Casimir bounds for Mn₉ as a pair of 4-rings joined through a linking site

Sites 1, 2, 4, 5, 6, 8 are Mn²⁺ (s = 5/2); sites 3, 7 are Mn⁴⁺ (s = 3/2); site 9 is Mn³⁺ (s = 2). H = Σ J Sᵢ·Sⱼ over 10 bonds (model values, cm⁻¹):
J = 8 on 2–3, 3–4, 6–7, 7–8
J = 6 on 1–9, 5–9
J = 2 on 1–2, 1–4, 5–6, 5–8
Bound E₀, the lowest of its 3,732,480 energies, by splitting H into solvable pieces.

Bounds, including those in the coupled state's steps, are rounded outwards (lower ones down, upper ones up). Gaps, the slack and its shares come from the printed numbers.

If H is a sum of pieces, E₀ is at least the sum of their lowest eigenvalues. S(A) sums the spins on the sites A, so S(A)² = Σ s(s+1) + 2Σ Sᵢ·Sⱼ. Two such spins of sizes a and b, coupled to c (written a ⊗ b → c), have S(A)·S(B) = [c(c+1) − a(a+1) − b(b+1)]/2. Images are under the 8 symmetries generated by (6 8), (2 4) and (1 5)(2 6)(3 7)(4 8).

Minimizing each bond, E₀ ≥ −4×2×(5/2)×(5/2 + 1) − 2×6×2×(5/2 + 1) − 4×8×(3/2)×(5/2 + 1) = −322. That would need S₁·S(2,4,9) = −2×8.75 − 7 = −24.5, below its minimum −20.

A star is a site with some of its neighbours. A linear program shares the couplings among stars:
  2 S₁·S(2,4,9) ≥ −2×(5/2)×(7 + 1) = −40; likewise S₅·S(6,8,9)
  8 S₃·S(2,4) ≥ −8×(3/2)×(5 + 1) = −72; likewise S₇·S(6,8)
  4 S₉·S(1,5) ≥ −4×2×(5 + 1) = −48
Pairs in several pieces get their full J: 4 + 2 = 6 on 1–9 (and pairs equivalent by symmetry). So E₀ ≥ −2×40 − 2×72 − 48 = −272. Bicliques such as S(1,3)·S(2,4) gain nothing.

Any state's mean energy bounds E₀ from above. A collinear state with 2, 4, 6, 8, 9 down satisfies every bond and gives −6×30 − 4×12.5 = −230. In a coupled state Sᵢ acts as gᵢS(A) (projection theorem), with g = 1 at first. Joining A to B adds the energy K times the product S(A)·S(B), where K = Σ J gᵢgⱼ over the bonds between them:
  Align S(2,4) to 5: g = 1/2.
  Align S(6,8) to 5: g = 1/2.
  S(6,8) with S₇, 5 ⊗ 3/2 → 7/2: product (15.75 − 30 − 3.75)/2 = −9, K = 2×8×(1/2) = 8, energy −72; g scales by (30 − 9)/15.75 = 4/3 and −1/3.
  S(6,7,8) with S₉, 7/2 ⊗ 2 → 11/2: product (35.75 − 15.75 − 6)/2 = 7, K = 0, energy 0; g scales by (15.75 + 7)/35.75 = 7/11 and 4/11.
  S₅ with S(6,7,8,9), 5/2 ⊗ 11/2 → 3: product (12 − 8.75 − 35.75)/2 = −16.25, K = 2×2×(14/33) + 6×(4/11) = 128/33, energy −2080/33; g scales by (8.75 − 16.25)/12 = −5/8 and 13/8.
  S(2,4) with S₃, 5 ⊗ 3/2 → 7/2: product (15.75 − 30 − 3.75)/2 = −9, K = 2×8×(1/2) = 8, energy −72; g scales by (30 − 9)/15.75 = 4/3 and −1/3.
  S(2,3,4) with S(5…9), 7/2 ⊗ 3 → 13/2: product (48.75 − 15.75 − 12)/2 = 10.5, K = 0, energy 0; g scales by (15.75 + 10.5)/48.75 = 7/13 and 6/13.
  S₁ with S(2…9), 5/2 ⊗ 13/2 → 4: product (20 − 8.75 − 48.75)/2 = −18.75, K = 2×2×(14/39) + 6×(3/11) = 1318/429, energy < −57.60.
So E₀ ≤ −2×72 − 2080/33 − 57.60 < −264.63, with S = 4.

method | certified E₀ | relative gap to −267.76
10 bonds | ≥ −322.00 | 20%
+ 15 stars | ≥ −272.00 | 1.6%
+ 2 bicliques | ≥ −272.00 | 1.6%
+ mixtures of S(A)², S(B)², S(A)·S(B) (0.4 s) | ≥ −272.00 | 1.6%
SDP, ⟨O†O⟩ ≥ 0 for O linear in the spins (13 moments, <0.1 s) | ≥ −340.26 | 27%
SDP, O quadratic (181 moments, 0.1 s) | ≥ −268.03 | 0.10%
collinear | ≤ −230.00 | 14%
coupled | ≤ −264.63 | 1.2%
matrix-product state (47 multiplets kept, S = 4, 1 s) | ≤ −267.76 | 0

Uncertified ⟨Sᵢ·Sⱼ⟩, averaged over images, in the matrix-product state (coupled state in brackets): −6.75 (−6.81) on 1–2, −5.82 (−5.51) on 1–9, −4.50 (−4.50) on 2–3. The last split's slack, −267.76 + 272 = 4.24, divides among its pieces by how far their means in that state (from unrounded correlations) exceed their minima:
piece | mean | minimum | share with images
2 S₁·S(2,4,9) | −38.655 | −40 | 63%
4 S₉·S(1,5) | −46.6 | −48 | 33%
8 S₃·S(2,4) | −71.929 | −72 | 3%
Rounding makes the shares total 99%.